Testing a local energy checked on a grid for a quartic-plus-sextic potential in three dimensions

(a) A particle in three dimensions has H = −∇² + V with V = r⁶/2 + r⁴/4 (ħ²/2m = 1). E₀ is its lowest energy with angular momentum ℓ = 1. Writing ψ = rYf(r), with Y a spherical harmonic, makes f a radial function in 5 dimensions, with ∇²f = f″ + 4f′/r and weight r⁴. Let C be the least value of Hξ/ξ at r = 1, 2 and 3, where ξ > 0 stands for f and has −ξ′/ξ = 5r²/3 + 1/6. Prove or refute the claim E₀ ≥ C.
(b) As in (a), with V = r⁶/2 + 4r⁴ and −ξ′/ξ = 2r³/3 + 2r.
(c) As in (a), with V = r⁶/2 + 9r⁴ and −ξ′/ξ = 4r² − 5/2.

Bounds are rounded outwards (lower ones down, upper ones up), and in the proof C is rounded towards E₀. Gaps and percentages come from the rounded numbers as printed.

(a) The local energy is r⁶/2 + r⁴/4 + (10r + 2/(3r)) − (25r⁴/9 + 5r²/9 + 1/36) = r⁶/2 − 91r⁴/36 − 5r²/9 + 10r − 1/36 + 2/(3r), with the values
  r = 1: 1/2 − 91/36 − 5/9 + 10 − 1/36 + 2/3 = 145/18
  r = 2: 32 − 364/9 − 20/9 + 20 − 1/36 + 1/3 = 347/36
  r = 3: 729/2 − 819/4 − 5 + 30 − 1/36 + 2/9 = 3329/18
so C = 145/18 > 8.05. But at r = 1/2 it is 1/128 − 91/576 − 5/36 + 5 − 1/36 + 4/3 = 6931/1152, which is lower, so Barta's inequality with ξ does not give C.

The state f = e^(−ar²/2) has ⟨rⁿ⁺²⟩/⟨rⁿ⟩ = (n + 5)/(2a), and kinetic energy 5a/2. So ⟨H⟩ = 5a/2 + 315/(16a³) + 35/(16a²), which has a minimum near a = 2.29, and a = 5/2 gives E₀ ≤ 25/4 + 63/50 + 7/20 = 393/50 = 7.86. That is less than C, so the claim is false.

A valid lower bound. For real W(r), integrating ‖f′ + Wf‖² by parts gives H = A†A + U, with A = d/dr + W and U = V + div W − W², where div W = W′ + 4W/r (it is enough to treat f that vanish near r = 0). As A†A ≥ 0, E₀ ≥ inf U, and a number lies under U if the difference can be written with no negative term. With W = ar, U = r⁶/2 + r⁴/4 − a²r² + 5a, and inf U is largest near a = 1.85. For W = 2r,
  div W = 10 and W² = 4r²
  U = r⁶/2 + r⁴/4 − 4r² + 10
  U − 31/5 = r⁶/2 + r⁴/4 − 4r² + 19/5 = (r² − 3/2)²(r²/2 + 107/64) + (5/64)(r² − 7/10)² ≥ 0
so E₀ ≥ 31/5 = 6.2.

So 6.20 ≤ E₀ ≤ 7.86, a gap of 22% of the height above the bottom of the well. Numerically (uncertified) E₀ ≈ 7.570. On the same scale the lower bound misses it by 18%, and the upper by 3.8%. C ≈ 8.056 lies above the numerical E₀ by 6.4% of that scale.

(b) The local energy is r⁶/2 + 4r⁴ + (14r²/3 + 10) − (4r⁶/9 + 8r⁴/3 + 4r²) = r⁶/18 + 4r⁴/3 + 2r²/3 + 10, with the values
  r = 1: 1/18 + 4/3 + 2/3 + 10 = 217/18
  r = 2: 32/9 + 64/3 + 8/3 + 10 = 338/9
  r = 3: 81/2 + 108 + 6 + 10 = 329/2
so C = 217/18 > 12.055. But as r → 0 it tends to 10, which is lower, so Barta's inequality with ξ does not give C.

The state f = e^(−ar²/2) has ⟨rⁿ⁺²⟩/⟨rⁿ⟩ = (n + 5)/(2a), and kinetic energy 5a/2. So ⟨H⟩ = 5a/2 + 315/(16a³) + 35/a², which has a minimum near a = 3.28, and a = 10/3 gives E₀ ≤ 25/3 + 1701/3200 + 63/20 = 115343/9600 < 12.015. That is less than C, so the claim is false.

A valid lower bound. With W = br³ + ar, U = (1/2 − b²)r⁶ + (4 − 2ab)r⁴ + (7b − a²)r² + 5a, and inf U is largest near a = 2.43 and b = 0.707. For W = 7r³/10 + 49r/20,
  div W = 49r²/10 + 49/4 and W² = 49r⁶/100 + 343r⁴/100 + 2401r²/400
  U = r⁶/100 + 57r⁴/100 − 441r²/400 + 49/4
  U − 469/40 = r⁶/100 + 57r⁴/100 − 441r²/400 + 21/40 = (r² − 1)²(r²/100 + 43/320) + (729/1600)(r² − 25/27)² ≥ 0
so E₀ ≥ 469/40 = 11.725.

So 11.725 ≤ E₀ ≤ 12.015, a gap of 2.4% of the height above the bottom of the well. Numerically (uncertified) E₀ ≈ 11.8613. On the same scale the lower bound misses it by 1.1%, and the upper by 1.3%. C ≈ 12.0556 lies above the numerical E₀ by 1.6% of that scale.

(c) The local energy is r⁶/2 + 9r⁴ + (24r − 10/r) − (16r⁴ − 20r² + 25/4) = r⁶/2 − 7r⁴ + 20r² + 24r − 25/4 − 10/r, with the values
  r = 1: 1/2 − 7 + 20 + 24 − 25/4 − 10 = 85/4
  r = 2: 32 − 112 + 80 + 48 − 25/4 − 5 = 147/4
  r = 3: 729/2 − 567 + 180 + 72 − 25/4 − 10/3 = 479/12
so C = 85/4 = 21.25. But at r = 1/2 it is 1/128 − 7/16 + 5 + 12 − 25/4 − 20 = −1239/128, which is lower, so Barta's inequality with ξ does not give C.

The state f = e^(−ar²/2) has ⟨rⁿ⁺²⟩/⟨rⁿ⟩ = (n + 5)/(2a), and kinetic energy 5a/2. So ⟨H⟩ = 5a/2 + 315/(16a³) + 315/(4a²), which has a minimum near a = 4.10, and a = 4 gives E₀ ≤ 10 + 315/1024 + 315/64 = 15595/1024 < 15.230. That is less than C, so the claim is false.

A valid lower bound. With W = kr² + br + a, U = r⁶/2 + (9 − k²)r⁴ − 2bkr³ − (2ak + b²)r² + (6k − 2ab)r + 5b − a² + 4a/r, and inf U is largest near a = 0.443, b = 1.25 and k = 2.49. For W = 5r²/2 + 5r/4 + 7/16,
  div W = 15r + 25/4 + 7/(4r) and W² = 25r⁴/4 + 25r³/4 + 15r²/4 + 35r/32 + 49/256
  U = r⁶/2 + 11r⁴/4 − 25r³/4 − 15r²/4 + 445r/32 + 1551/256 + 7/(4r)
  r(U − 299/20) = r⁷/2 + 11r⁵/4 − 25r⁴/4 − 15r³/4 + 445r²/32 − 11381r/1280 + 7/4 = (r − 1/2)²[r(r − 1)²(r²/2 + 3r/2 + 45/8) + (13/2)(r − 33/32)² + 6911/296960] + (121/74240)(r − 69/22)² ≥ 0
so E₀ ≥ 299/20 = 14.95.

So 14.950 ≤ E₀ ≤ 15.230, a gap of 1.9% of the height above the bottom of the well. Numerically (uncertified) E₀ ≈ 15.0621. On the same scale the lower bound misses it by 0.74%, and the upper by 1.1%. C = 21.25 lies above the numerical E₀ by 41% of that scale.